Temple's inequality for a quartic-plus-sextic potential on the line

(a) A particle on the line has H = −d²/dx² + V with V = x⁶/2 + x⁴/4 (ħ²/2m = 1). E₀ is its lowest energy among odd states. Enclose E₀ from the mean and variance of H in simple states, with a proved bound on the next level.
(b) As in (a), with V = x⁶/2 + x⁴/2.
(c) As in (a), with V = x⁶/2 + 4x⁴.

Bounds are rounded outwards (lower ones down, upper ones up), and energy variances are rounded up. Gaps and percentages come from the rounded numbers as printed.

(a) Writing ψ = xf(|x|) makes f a radial function in 3 dimensions, with ∇²f = f″ + 2f′/x and weight x². Below, x stands for |x|.

Let E₁ be the next level in this sector. The harmonic potential V₀ = 4x² has levels eₙ = 2(4n + 3). Since
  V − V₀ + 31/8 = x⁶/2 + x⁴/4 − 4x² + 31/8 = (x² − 3/2)²(x²/2 + 31/18) + x⁴/36 + x²/24 ≥ 0
min–max gives E₁ ≥ 14 − 31/8 = 81/8.

If E₁ ≥ ρ, then (H − E₀)(H − ρ) ≥ 0, so a state of mean energy η < ρ and variance σ² gives Temple's bounds η − σ²/(ρ − η) ≤ E₀ ≤ η. Take ρ = 81/8.

For f = φ = e^(−x²), (H − 6)f = (x⁶/2 + x⁴/4 − 4x²)φ. Averaging over the normalized φ², ⟨xⁿ⁺²⟩/⟨xⁿ⟩ = (n + 3)/4, so ⟨x²⟩ = 3/4, ⟨x⁴⟩ = 15/16, ⟨x⁶⟩ = 105/64, ⟨x⁸⟩ = 945/256, ⟨x¹⁰⟩ = 10395/1024 and ⟨x¹²⟩ = 135135/4096. Then
  (f, (H − 6)f) = ⟨x⁶/2 + x⁴/4 − 4x²⟩ = 105/128 + 15/64 − 3 = −249/128
  ‖(H − 6)f‖² = ⟨x¹²/4 + x¹⁰/4 − 63x⁸/16 − 2x⁶ + 16x⁴⟩ = 135135/16384 + 10395/4096 − 59535/4096 − 105/32 + 15 = 130575/16384
so η = 6 − 249/128 = 519/128 and σ² = 130575/16384 − (249/128)² < 4.19. Thus E₀ ≥ 519/128 − 4.19/(81/8 − 519/128) > 3.36.

So 3.36 ≤ E₀ ≤ 4.06, a gap of 18% of the height above the bottom of the well. Numerically (uncertified) E₀ ≈ 3.910. On the same scale the lower bound misses it by 14%, and the upper by 3.8%. By Eckart's inequality this state has a squared overlap of at least (ρ − η)/(ρ − E₀) ≥ (777/128)/(81/8 − 3.36) ≥ 0.89 with the true one.

(b) The harmonic potential V₀ = 4x² has levels eₙ = 2(4n + 3). Since
  V − V₀ + 10/3 = x⁶/2 + x⁴/2 − 4x² + 10/3 = (x² − 4/3)²(x²/2 + 11/6) + 2/27 ≥ 0
min–max gives E₁ ≥ 14 − 10/3 = 32/3.

Take ρ = 32/3.

For f = φ = e^(−5x²/4), (H − 15/2)f = (x⁶/2 + x⁴/2 − 25x²/4)φ. Averaging over the normalized φ², ⟨xⁿ⁺²⟩/⟨xⁿ⟩ = (n + 3)/5, so ⟨x²⟩ = 3/5, ⟨x⁴⟩ = 3/5, ⟨x⁶⟩ = 21/25, ⟨x⁸⟩ = 189/125, ⟨x¹⁰⟩ = 2079/625 and ⟨x¹²⟩ = 27027/3125. Then
  (f, (H − 15/2)f) = ⟨x⁶/2 + x⁴/2 − 25x²/4⟩ = 21/50 + 3/10 − 15/4 = −303/100
  ‖(H − 15/2)f‖² = ⟨x¹²/4 + x¹⁰/2 − 6x⁸ − 25x⁶/4 + 625x⁴/16⟩ = 27027/12500 + 2079/1250 − 1134/125 − 21/4 + 375/16 = 647043/50000
so η = 15/2 − 303/100 = 447/100 and σ² = 647043/50000 − (303/100)² < 3.76. Thus E₀ ≥ 447/100 − 3.76/(32/3 − 447/100) > 3.86.

So 3.86 ≤ E₀ ≤ 4.47, a gap of 15% of the height above the bottom of the well. Numerically (uncertified) E₀ ≈ 4.148. On the same scale the lower bound misses it by 6.9%, and the upper by 7.8%. By Eckart's inequality this state has a squared overlap of at least (ρ − η)/(ρ − E₀) ≥ (1859/300)/(32/3 − 3.86) ≥ 0.91 with the true one.

(c) The harmonic potential V₀ = 9x² has levels eₙ = 3(4n + 3). Since
  V − V₀ + 19/4 = x⁶/2 + 4x⁴ − 9x² + 19/4 = (x² − 1)²(x²/2 + 19/4) + x⁴/4 ≥ 0
min–max gives E₁ ≥ 21 − 19/4 = 65/4.

Take ρ = 65/4.

For f = φ = e^(−3x²/2), (H − 9)f = (x⁶/2 + 4x⁴ − 9x²)φ. Averaging over the normalized φ², ⟨xⁿ⁺²⟩/⟨xⁿ⟩ = (n + 3)/6, so ⟨x²⟩ = 1/2, ⟨x⁴⟩ = 5/12, ⟨x⁶⟩ = 35/72, ⟨x⁸⟩ = 35/48, ⟨x¹⁰⟩ = 385/288 and ⟨x¹²⟩ = 5005/1728. Then
  (f, (H − 9)f) = ⟨x⁶/2 + 4x⁴ − 9x²⟩ = 35/144 + 5/3 − 9/2 = −373/144
  ‖(H − 9)f‖² = ⟨x¹²/4 + 4x¹⁰ + 7x⁸ − 72x⁶ + 81x⁴⟩ = 5005/6912 + 385/72 + 245/48 − 35 + 135/4 = 68605/6912
so η = 9 − 373/144 = 923/144 and σ² = 68605/6912 − (373/144)² < 3.22. Thus E₀ ≥ 923/144 − 3.22/(65/4 − 923/144) > 6.08.

So 6.08 ≤ E₀ ≤ 6.41, a gap of 5.2% of the height above the bottom of the well. Numerically (uncertified) E₀ ≈ 6.298. On the same scale the lower bound misses it by 3.5%, and the upper by 1.8%. By Eckart's inequality this state has a squared overlap of at least (ρ − η)/(ρ − E₀) ≥ (1417/144)/(65/4 − 6.08) ≥ 0.967 with the true one.